An electron in a plane with charges 2 and −1 at a separation of 0.8: from a local energy fitted at a few configurations to a proof

An electron moves in the xz plane around two fixed point charges on the z axis: A, of charge 2, at z = −0.4, and B, of charge −1, at z = 0.4. Its distances are a from A and b from B. E is the ground-state energy. In atomic units, without the constant Coulomb energy between A and B,
  H = −∇²/2 + V, with V = 1/b − 2/a.
A large variational calculation gives E ≈ −6.71227 (computed), and the continuum starts at 0. The task is to prove a lower bound without a basis set.

Use the elliptic coordinates λ = 5(a + b)/4 and μ = 5(a − b)/4, and let p = λ² − μ², so that λ ≥ 1, −1 ≤ μ ≤ 1 and V = 15μ/(2p) − 5λ/(2p). The lowest state is unique and has no nodes, so it is a function of λ and μ. With Δ = ∇²,
  |∇λ|² = 25(λ² − 1)/(4p), |∇μ|² = 25(1 − μ²)/(4p), ∇λ·∇μ = 0, Δλ = 25λ/(4p), Δμ = −25μ/(4p).

The local energy of φ = exp(−S) is
  W = Hφ/φ = V + ΔS/2 − |∇S|²/2.
For any state ψ of this form, integration by parts gives ⟨ψ|H − W|ψ⟩ = ∫|∇ψ − ψ∇φ/φ|²/2 ≥ 0, so E ≥ inf W (Barta's inequality). Here S must be finite inside the region. It may have cusps, but no kink across a line, which would add a delta function to W. It is easy to choose the coefficients that maximize the lowest W on a sample of configurations, but that proves nothing, since the optimum tends to push W down wherever it is not sampled. So minimize W numerically to find a counterexample, a simple configuration where W is lower, add it to the sample, and optimize again. The coefficients are rounded one at a time, optimizing the rest again. Rounding can lower W a little. The final bound is a round number just below inf W, and its gap to E comes from the printed numbers. Where W can diverge, the constraint is that its leading coefficient is not negative. Limits are for ε → 0⁺.

Take S = αλ + βμ + γ ln(λ) + δ ln(1.5 − μ), for which
  W = −25γ(λ² − 1)/(8λ²p) + 25γ/(8p) + 5(5α − 4)λ/(8p) + 5(12 − 5β)μ/(8p) + 25δμ/(8p(1.5 − μ)) − 25δ(1 − μ²)/(8p(1.5 − μ)²) − 25(γ/λ + α)²(λ² − 1)/(8p) − 25(1 − μ²)(β − δ/(1.5 − μ))²/(8p).
The last two terms of S were picked by scanning about 30 simple ones, with constants sized from the variational wave function. That scan already optimized S over all configurations, and proved E ≥ −6.787 with
  S = 1.473λ + 1.427μ + 0.1 ln(λ) − 0.52 ln(1.5 − μ).
Here the coefficients are found again from a sample, and the known optimum's gap to E sets how finely to round, and when to stop.

Begin with a sample of typical configurations, drawn at random from the variational wave function and moved to the nearest points of a coarse grid:
  λ = 2, μ = −1 (on the axis, 0.40 from A): W ≈ −4.167 + 2.083α + 1.042β + 0.2604γ − 0.4167δ − (1.768α + 0.8839γ)²
  λ = 1.5, μ = −1 (on the axis, 0.20 from A): W ≈ −9 + 3.75α + 2.5β + 1.1111γ − δ − (1.7678α + 1.1785γ)²
  λ = 1.1, μ = −1 (on the axis, 0.040 from A): W ≈ −48.81 + 16.369α + 14.881β + 12.298γ − 5.9524δ − (1.7678α + 1.6071γ)²
  λ = 1.25, μ = −1 (on the axis, 0.10 from A): W = −25α²/8 − 5αγ − 2γ² + 125α/18 + 50β/9 + 32γ/9 − 20δ/9 − 170/9
  λ = 2, μ = −0.5 (0.60 from A): W = −5α²/2 − 5αγ/2 − 5β²/8 + 5βδ/8 − 5γ²/8 − 5δ²/32 + 5α/3 + 5β/12 + 5γ/24 − 35δ/96 − 7/3

Round 1. The best coefficients for the sample are about δ = 17, γ = −3.6, β = 10.1 and α = 2.552, and the lowest W in it is then −3.833. That is above the computed E, so W must be lower somewhere else.
A counterexample is λ = 1, μ = ε − 1 (at A), where
  εW → 25α/16 + 25β/16 + 25γ/16 − 5δ/8 − 5.
With these coefficients that is −1.5, so W → −∞. Add it to the sample.

Round 2. The best coefficients for the sample are about δ = 6.9, γ = 0.6, β = 5.03 and α = 0.3311, and the lowest W in it is then −4.632. That is above the computed E, so W must be lower somewhere else.
A counterexample is λ = 1, μ = 0.8 (between A and B, 0.080 from B), where
  W ≈ 9.7222 + 8.6806α − 6.9444β + 8.6806γ + 3.5431δ − (1.7678β − 2.5254δ)².
With these coefficients that is −65.5. Add it to the sample.

Round 3. The best coefficients for the sample are about δ = 3.93, γ = 0.58, β = 3.82 and α = 0.372, and the lowest W in it is then −4.680. That is above the computed E, so W must be lower somewhere else.
A counterexample is λ = 1, μ = −0.7 (between A and B, 0.12 from A), where
  W ≈ −15.2 + 6.127α + 4.289β + 6.127γ − 2.595δ − (1.768β − 0.8035δ)².
With these coefficients that is −16.1. Add it to the sample.

Round 4. The best coefficients for the sample are about δ = −0.748, γ = 0.072, β = 1.3373 and α = 1.497, and the lowest W in it is then −6.699. That is above the computed E, so W must be lower somewhere else.
A counterexample is λ = 1, μ = 0.5 (between A and B, 0.20 from B), where
  W = −25β²/8 + 25βδ/4 − 25δ²/8 + 25α/6 − 25β/12 + 25γ/6 − 25δ/24 + 5/3.
With these coefficients that is −7.392. Add it to the sample.

Round 5. The best coefficients for the sample are about δ = −0.637, γ = 0.069, β = 1.3796 and α = 1.5014, and the lowest W in it is then −6.709.
A counterexample is λ = 1/ε + 1, μ = 0 (far away, in the midplane), where
  W → −25α²/8.
With these coefficients that is −7.044. Add it to the sample.

Round 6. The best coefficients for the sample are about δ = −0.6, γ = 0.122, β = 1.414 and α = 1.467, and the lowest W in it is then −6.729.
A counterexample is λ = 1, μ = 0 (between A and B, in the midplane), where
  W ≈ −2.5 + 3.125α + 3.125γ − 1.3889δ − (1.7678β − 1.1785δ)².
With these coefficients that is −6.984. Add it to the sample.

Round 7. The best coefficients for the sample are about δ = −0.46, γ = 0.124, β = 1.469 and α = 1.468, and the lowest W in it is then −6.746.
A counterexample is λ = 1.2, μ = −0.5 (0.28 from A), where
  W ≈ −5.6723 + 3.1513α + 1.313β + 1.8236γ − 1.1489δ − (1.0749α + 0.89577γ)² − (1.4034β − 0.7017δ)².
With these coefficients that is −6.901. Add it to the sample.

Round 8. The best coefficients for the sample are about δ = −0.31, γ = 0.104, β = 1.5106 and α = 1.4725, and the lowest W in it is then −6.777.
A counterexample is λ = 1.1, μ = −0.8 (0.12 from A), where
  W ≈ −15.351 + 6.0307α + 4.386β + 4.531γ − 2.28δ − (1.073α + 0.97545γ)² − (1.4049β − 0.61082δ)².
With these coefficients that is −6.838. Add it to the sample.

Round 9. The best coefficients for the sample are about δ = −0.5, γ = 0.104, β = 1.434 and α = 1.473, and the lowest W in it is then −6.782.
A counterexample is λ = 1.15, μ = −1 (on the axis, 0.060 from A), where
  W ≈ −32.1705 + 11.1434α + 9.68992β + 7.32697γ − 3.87597δ − (1.76777α + 1.53719γ)².
With these coefficients that is −6.799. Add it to the sample.

Round 10. The best coefficients for the sample are about δ = −0.52, γ = 0.099, β = 1.4273 and α = 1.473, and the lowest W in it is then −6.781.
No configuration is much lower now. With S = 1.473λ + 1.4273μ + 0.099 ln(λ) − 0.52 ln(1.5 − μ), the inequality W ≥ −6.79, with its denominators cleared, was verified rigorously for all configurations by Bernstein subdivision. That proves E ≥ −6.79, which leaves a gap of 0.078 to the computed E. This bound is worse than the −6.787 that the scan had already proved. Without rounding, the lowest W in the sample could reach −6.781 (computed). So no coefficients can give more than about that, and the rest of the gap needs more terms.